Seven quantum particles joined as a network of 13 bonds: bounds from springs

Seven distinguishable particles of mass 1 move in the one-dimensional continuum at zero total momentum. They are bonded along 15, 16, 17, 23, 24, 27, 35, 36, 37, 45, 46, 47, 56, and H = Σpᵢ²/2mᵢ + Σ_bonds v(r), with ħ = 1. Bound the ground-state energy E for v = ln r and v = r^(3/2).

Bounds are rounded outwards (lower ones down, upper ones up), and the constants in their formulas in the safe direction. Percentages come from the printed numbers.

If the kinetic energy is at least Σap², with each p conjugate to its bond, then E is at least the sum of the lowest levels e(a) of ap² + v. The naive split divides each particle's 1/2m equally among its bonds. Any springs kr²/2 on the bonds give a split that wastes nothing: if their ground state has ⟨r²⟩ = (1/2)D on a bond, then a = kD²/2 and p = Σₗ⟨rₗ·r⟩pₗ/⟨r²⟩ (optimized Hall–Post). In the tables D, a and e are rounded down in turn, and sums count each bond of a row. For k = 1 the normal modes' z = ω² solve (z − 4)(z − 5)(z⁴ − 17z³ + 103z² − 263z + 238) = 0, and are 2.22, 3.41, 4, 4.72, 5, 6.64, so Σω = ΣD ≈ 12.32.
bonds | naive a | D | a
15, 16 | 1/6 + 1/8 = 7/24 | 0.972557 | 0.472933
17 | 1/6 + 1/8 = 7/24 | 1.004678 | 0.504688
23, 24 | 1/6 + 1/8 = 7/24 | 0.978626 | 0.478854
27 | 1/6 + 1/8 = 7/24 | 0.961577 | 0.462315
35, 36, 45, 46 | 1/8 + 1/8 = 1/4 | 0.929330 | 0.431827
37, 47 | 1/8 + 1/8 = 1/4 | 0.922197 | 0.425223
56 | 1/8 + 1/8 = 1/4 | 0.894427 | 0.399999

For v = ln r, scaling gives e(a) ≥ −0.529838 + (ln a)/2. The best springs obey k ∝ 1/D, solved by iteration (0.06 s) and rounded.
bond | naive e | e at k = 1 | tuned k | D | a | e
15 (×2) | −1.1460 | −0.90424 | 0.89 | 1.02120 | 0.46406 | −0.91371
17 | −1.1460 | −0.87175 | 0.86 | 1.06532 | 0.48800 | −0.88856
23 (×2) | −1.1460 | −0.89802 | 0.89 | 1.02653 | 0.46892 | −0.90850
27 | −1.1460 | −0.91560 | 0.9 | 1.00991 | 0.45896 | −0.91924
35 (×4) | −1.2230 | −0.94971 | 0.96 | 0.95278 | 0.43573 | −0.94521
37 (×2) | −1.2230 | −0.95741 | 0.96 | 0.95305 | 0.43598 | −0.94492
56 | −1.2230 | −0.98799 | 1 | 0.91192 | 0.41579 | −0.96863
Summing over bonds gives E ≥ −15.4370 (naive), −12.09352 (k = 1) and −12.09153 (tuned k). Parabolas α + 4.8 kr²/2 that touch v lie above it, so envelope theory gives Σα + (1/2)Σω ≤ −16.2123 + 5.9353 × √4.8, and E ≤ −3.2087. A Gaussian with variances sD has ⟨H⟩ ≤ 1.4839/s + 6.5 ln s − 8.3645, so E ≤ −11.4658 at s = 0.228. Write it as exp(−ρ²/4s). Any function of this hyperradius ρ sees at most −0.98927∇² + 13 ln ρ − 18.868 in 6 dimensions, the operator that reproduces those terms, so E ≤ −11.6334.
Thus −12.09153 ≤ E ≤ −11.6334. Relative to ⟨T⟩ = 6.5, the three splits fall short by 59%, 7.1% and 7.0%, and the envelope misses by 130%. Tuning the springs closes under 1% of the gap left at k = 1.

For v = r^(3/2), scaling gives e(a) ≥ 1.00118 a^(3/7). The best springs obey k ∝ 1/D^(1/4), solved by iteration (0.06 s) and rounded.
bond | naive e | e at k = 1 | tuned k | D | a | e
15 (×2) | 0.5904 | 0.726341 | 0.98 | 0.981288 | 0.471833 | 0.725616
17 | 0.5904 | 0.746855 | 0.97 | 1.016472 | 0.501109 | 0.744580
23 (×2) | 0.5904 | 0.730224 | 0.98 | 0.987289 | 0.477622 | 0.729418
27 | 0.5904 | 0.719306 | 0.98 | 0.970624 | 0.461634 | 0.718852
35 (×4) | 0.5526 | 0.698580 | 0.99 | 0.934444 | 0.432226 | 0.698856
37 (×2) | 0.5526 | 0.693981 | 0.99 | 0.928704 | 0.426933 | 0.695176
56 | 0.5526 | 0.676030 | 1 | 0.898026 | 0.403225 | 0.678361
Summing over bonds gives E ≥ 7.4106 (naive), 9.237603 (k = 1) and 9.237637 (tuned k). Parabolas α + 2 kr²/2 that touch v lie above it, so envelope theory gives Σα + (1/2)Σω ≤ 1.4336 + 6.1165 × √2, and E ≤ 10.0837. A Gaussian with variances sD has ⟨H⟩ ≤ 1.52911/s + 10.8015 s^(3/4), so E ≤ 9.2511 at s = 0.386. Functions of its hyperradius see at most −1.01941∇² + 2.90420 ρ^(3/2) in 6 dimensions, so E ≤ 9.2466.
Thus 9.237637 ≤ E ≤ 9.2466. Relative to the best upper bound, the three splits fall short by 20%, 0.097% and 0.097%, and the envelope misses by 9.1%. Tuning the springs closes under 1% of the gap left at k = 1.